32 particles with the Gaussian core exp(−4r²) in a periodic 3D cell

32 identical classical particles lie in a periodic cell of volume 32, which is a 1 : 1 : √2 box. They and their images interact by v(r) = exp(−4r²). Enclose e₀, the least value of the energy per particle e.

Bounds are rounded outwards (lower ones down, upper ones up). Gaps come from the printed bounds.

The edges are 2.828, 2.828, 4, and the wave exp(2πik·x) with indices (n₁ n₂ n₃) has k² = q/16, where q = 2n₁² + 2n₂² + n₃². Take Ewald's split v = s + w with s = v and w = 0, as this Gaussian is narrow, and let a hat denote the Fourier transform. Then e = b + ½ Σ s(r) + ½ Σ m ŵ(k). The first sum is over a particle's partners and images, averaged over particles, and the second over k ≠ 0, with m = |Σ exp(2πik·x)|²/1024. The constant is b = [ŵ(0) − w(0)]/2 = 0. Both sums are nonnegative, so e₀ ≥ 0.

A Bravais lattice fits if its reciprocal basis has integer indices with determinant ±32. The best found are:
basis | q | first three r (partners) | ½ Σ s | e, at most
(2 0 −3) (1 1 4) (1 3 −1) | 17, 20, 21 | 1.038 (2), 1.097 (2), 1.118 (2) | 0.04101 | 0.0411
(2 −1 3) (1 2 −3) (1 −1 −4) | 19, 19, 20 | 1.046 (4), 1.159 (4), 1.173 (2) | 0.04142 | 0.0415
(1 0 4) (2 −1 −3) (0 3 1) | 18, 19, 19 | 1.042 (2), 1.046 (2), 1.128 (2) | 0.0421 | 0.0421
(2 −2 0) (3 1 0) (1 1 4) | 16, 20, 20 | 1 (2), 1.118 (4), 1.146 (4) | 0.04374 | 0.0438
The best of 304 numerical descents is lower by 0.0012. A particle's nearest partners average 2 at 1.07, 2 at 1.09, 2 at 1.12, 4 at 1.15 and 2 at 1.18, and its verified energy gives e₀ ≤ 0.0399.

Following Delsarte and Yudin, move a function g(x) = Σ g_k cos(2πk·x)/32 from the first sum to the second. Both stay nonnegative if g lies below s summed over images and g_k ≥ −ŵ(k), and the bound rises by [g₀ − g(0)]/2. Linear programs find g, and Taylor bounds on boxes prove the inequality. Gaps are relative to the 0.0399 between b and the upper bound. The relaxed (dual) optimum can give an unused wave an impossible m ≤ −0.002, and the first with k² < 5.5 is named.
q up to | waves | lower bound | gap | violated | seconds
5 | 28 | 0.0057 | 86% | m(1 0 2) = −0.29 | 0.3
11 | 90 | 0.0271 | 32% | m(2 0 2) = −0.55 | 0.6
19 | 180 | 0.0359 | 10% | m(3 0 3) = −0.10 | 0.9
38 | 512 | 0.0371 | 7.0% | m(1 1 6) = −0.032 | 3.3
58 | 926 | 0.0375 | 6.0% | m(5 2 2) = −0.033 | 4.7
78 | 1464 | 0.0376 | 5.8% | m(0 0 9) = −0.091 | 11
So 0.0376 ≤ e₀ ≤ 0.0399.

Some waves of the best certificate, with m averaged over those related by symmetry (uncertified; 0 means zero within the solvers' tolerance):
indices | number | q | k | g_k | m, relaxed | m, trial
(0 0 1) | 2 | 1 | 0.250 | 0.213 | 0 | 0
(1 0 0) | 4 | 2 | 0.354 | 0.172 | 0 | 0
(1 0 1) | 8 | 3 | 0.433 | 0.136 | 0 | 0
(2 0 2) | 8 | 12 | 0.866 | 0.0107 | 0 | 0
(1 1 3) | 8 | 13 | 0.901 | 0.00678 | 0 | 0
(2 1 2) | 16 | 14 | 0.935 | 0.00441 | 0 | 0
(0 0 4) | 2 | 16 | 1.000 | 0.00039 | 0 | 0
(2 2 0) | 4 | 16 | 1.000 | 0.00022 | 0 | 0.063
(2 0 3) | 8 | 17 | 1.031 | 0.00061 | 0 | 0.16
(2 2 1) | 8 | 17 | 1.031 | 0.00020 | 0 | 0
(1 0 4) | 8 | 18 | 1.061 | 0 | 0.0085 | 0
(3 0 0) | 4 | 18 | 1.061 | 0.00021 | 0 | 0
(2 1 3) | 16 | 19 | 1.090 | 0 | 0.11 | 0
(3 0 1) | 8 | 19 | 1.090 | 0 | 0.13 | 0
(1 1 4) | 8 | 20 | 1.118 | 0 | 0.24 | 0.34
(2 2 2) | 8 | 20 | 1.118 | 0 | 0.25 | 0.25
(3 1 0) | 8 | 20 | 1.118 | 0 | 0.16 | 0
(3 1 1) | 16 | 21 | 1.146 | 0 | 0.069 | 0.22
(3 0 2) | 8 | 22 | 1.173 | 0 | 0.048 | 0
(2 0 4) | 8 | 24 | 1.225 | 0 | 0.11 | 0
Over all waves, and from unrounded values, the trial's ½ Σ (ŵ + g_k) m is 41% of the gap, with 18% from (2 0 3), and its pairs' s − g is the rest.

The infinite fcc crystal has e = 0.0390. That lies within the enclosure, so no frustration is proved.